The vorticity at which a superconducting disc nucleates in a non-uniform field

The linearized Ginzburg–Landau operator H = (−i∇ − A)² − 16r² acts on the continuum disc r < 1, with ∂ψ/∂r = 0 at r = 1. The field is B = 8 + 12r², plus a line of 2/3 flux quanta at the centre, where ψ vanishes, so A_φ = (2/3)/r + 4r + 3r³. Which angular factor e^(imφ) has the lowest level E, and what is E?

Bounds, including those on the potential, are rounded outwards (lower ones down, upper ones up). Gaps come from the printed numbers.

The enclosed flux is Φ = 2/3 + 4r² + 3r⁴ quanta, and sector m has the potential (m − Φ)²/r² − 16r². Since 2/3 ≤ Φ ≤ 23/3, any m < 0 or m > 8 has a higher potential everywhere than the nearer of those two, and can't be lowest. Put x = r² and write the radial function as r^|m − 2/3| f(x). For f > 0 obeying the boundary conditions, a sector's lowest level lies within the range of Hf/f (Barta). When its numerator and denominator are expanded in x^j(1 − x)^(n − j), with n the larger degree, Hf/f is a weighted mean of the ratios of their coefficients. Numerical solutions suggest separating the sectors at −3.2.

The potential alone exceeds 9.3 for m = 0 and −1.7 for m = 1.

m = 5: Hf = [−12x f″ − 64f′ − (104 + 78x − 72x² − 27x³)f]/3, with f′(1) = −(13/6)f(1).
  f = 87 − 128x + 35x² + 50x³ − 42x⁴ + 10x⁵, f′ = −128 + 70x + 150x² − 168x³ + 50x⁴,
  Hf/f = (−856 + 1206x − 592x² + 2003x³ − 6068x⁴ + 6781x⁵ − 2454x⁶ − 414x⁷ + 270x⁸)/(261 − 384x + 105x² + 150x³ − 126x⁴ + 30x⁵).
The ratios are −856/261 ≈ −3.28, −5642/1704 ≈ −3.31, −16118/4725 ≈ −3.41, −24159/7332 ≈ −3.30, −22643/7029 ≈ −3.22, −15027/4302 ≈ −3.49, −6011/1653 ≈ −3.64, −1194/366 ≈ −3.26, −124/36 ≈ −3.44, all below −3.2.

m = 2: Hf = [−12x f″ − 28f′ − (32 + 24x − 72x² − 27x³)f]/3, with f′(1) = −(2/3)f(1).
  f = 9 − 10x + 4x², f′ = −10 + 8x,
  Hf/f = (−8 − 216x + 760x² − 573x³ + 18x⁴ + 108x⁵)/(27 − 30x + 12x²).
The ratios are −8/27 ≈ −0.30, −256/105 ≈ −2.44, −184/162 ≈ −1.14, 331/126 ≈ 2.63, 248/51 ≈ 4.86, 89/9 ≈ 9.89, all above −3.2.

m = 3: Hf = [−12x f″ − 40f′ − (56 + 42x − 72x² − 27x³)f]/3, with f′(1) = −(7/6)f(1).
  f = 27 − 37x + 18x² − 2x³, f′ = −37 + 36x − 6x²,
  Hf/f = (−32 − 934x + 2874x² − 2579x³ + 381x⁴ + 342x⁵ − 54x⁶)/(81 − 111x + 54x² − 6x³).
The ratios are −32/81 ≈ −0.40, −1126/375 ≈ −3.00, −2276/714 ≈ −3.19, −1063/720 ≈ −1.48, 68/411 ≈ 0.17, 1/129 ≈ 0.01, −2/18 ≈ −0.11, all above −3.2.

m = 4: Hf = [−12x f″ − 52f′ − (80 + 60x − 72x² − 27x³)f]/3, with f′(1) = −(5/3)f(1).
  f = 121 − 165x + 35x² + 73x³ − 56x⁴ + 13x⁵, f′ = −165 + 70x + 219x² − 224x³ + 65x⁴,
  Hf/f = (−1100 + 1460x − 832x² + 3159x³ − 8335x⁴ + 8521x⁵ − 2841x⁶ − 576x⁷ + 351x⁸)/(363 − 495x + 105x² + 219x³ − 168x⁴ + 39x⁵).
The ratios are −1100/363 ≈ −3.03, −7340/2409 ≈ −3.05, −21412/6804 ≈ −3.15, −32773/10782 ≈ −3.04, −30920/10587 ≈ −2.92, −20369/6660 ≈ −3.06, −8318/2643 ≈ −3.15, −1812/609 ≈ −2.98, −193/63 ≈ −3.06, all above −3.2.

m = 6: Hf = [−12x f″ − 76f′ − (128 + 96x − 72x² − 27x³)f]/3, with f′(1) = −(8/3)f(1).
  f = 29 − 52x + 34x² − 8x³, f′ = −52 + 68x − 24x²,
  Hf/f = (240 − 2112x + 5128x² − 5201x³ + 1812x⁴ + 342x⁵ − 216x⁶)/(87 − 156x + 102x² − 24x³).
The ratios are 240/87 ≈ 2.76, −672/366 ≈ −1.84, −1832/627 ≈ −2.92, −1009/564 ≈ −1.79, −543/285 ≈ −1.91, −245/78 ≈ −3.14, −7/9 ≈ −0.78, all above −3.2.

m = 7: Hf = [−12x f″ − 88f′ − (152 + 114x − 72x² − 27x³)f]/3, with f′(1) = −(19/6)f(1).
  f = 68 − 122x + 77x² − 17x³, f′ = −122 + 154x − 51x²,
  Hf/f = (400 − 4608x + 12812x² − 13142x³ + 4188x⁴ + 855x⁵ − 459x⁶)/(204 − 366x + 231x² − 51x³).
The ratios are 400/204 ≈ 1.96, −2208/858 ≈ −2.57, −4228/1461 ≈ −2.89, 26/1293 ≈ 0.02, 1554/633 ≈ 2.45, 413/165 ≈ 2.50, 46/18 ≈ 2.56, all above −3.2.

m = 8: Hf = [−12x f″ − 100f′ − (176 + 132x − 72x² − 27x³)f]/3, with f′(1) = −(11/3)f(1).
  f = 44 − 84x + 56x² − 13x³, f′ = −84 + 112x − 39x²,
  Hf/f = (656 − 3568x + 9236x² − 9964x³ + 3480x⁴ + 576x⁵ − 351x⁶)/(132 − 252x + 168x² − 39x³).
The ratios are 656/132 ≈ 4.97, 368/540 ≈ 0.68, 1236/888 ≈ 1.39, 4420/753 ≈ 5.87, 3164/351 ≈ 9.01, 684/87 ≈ 7.86, 65/9 ≈ 7.22, all above −3.2.

So the ground state has m = 5. Polynomials fitted to flatten Hf/f about the numerical energies, checked exactly, for it and for m = 4, which lies about 0.359 higher:
degree | E ≥ | E ≤ | m = 4 level ≥ | ≤ | E's gap/splitting | seconds
3 | −4.8 | −1.7 | −4.2 | −1.6 | 8.6 | 0.01
4 | −3.83 | −2.99 | −3.39 | −2.72 | 2.3 | 0.01
6 | −3.413 | −3.395 | −3.053 | −3.038 | 0.050 | 0.03
8 | −3.403922 | −3.403829 | −3.04532 | −3.04520 | 2.6e-4 | 0.03
11 | −3.40387594 | −3.40387561 | −3.04525704 | −3.04525673 | 9.2e-7 | 0.05

The candidate sectors' lowest levels are about 18.122 (m = 0), 5.400 (m = 1), 2.075 (m = 2), −1.068 (m = 3), −3.045 (m = 4), −3.404 (m = 5), −1.936 (m = 6), 1.464 (m = 7) and 6.852 (m = 8). The commutator bound H ≥ B − 16r² would claim 4, which is false here: it omits a boundary term.

The lowest sector as B is scaled, with the flux line fixed:
factor | m | lower | upper
0.3 | 2 | −7.9017 | −7.9016
0.55 | 3 | −6.5670 | −6.5669
0.85 | 4 | −4.6528 | −4.6527
1 | 5 | −3.4039 | −3.4038
1.1 | 5 | −2.6280 | −2.6279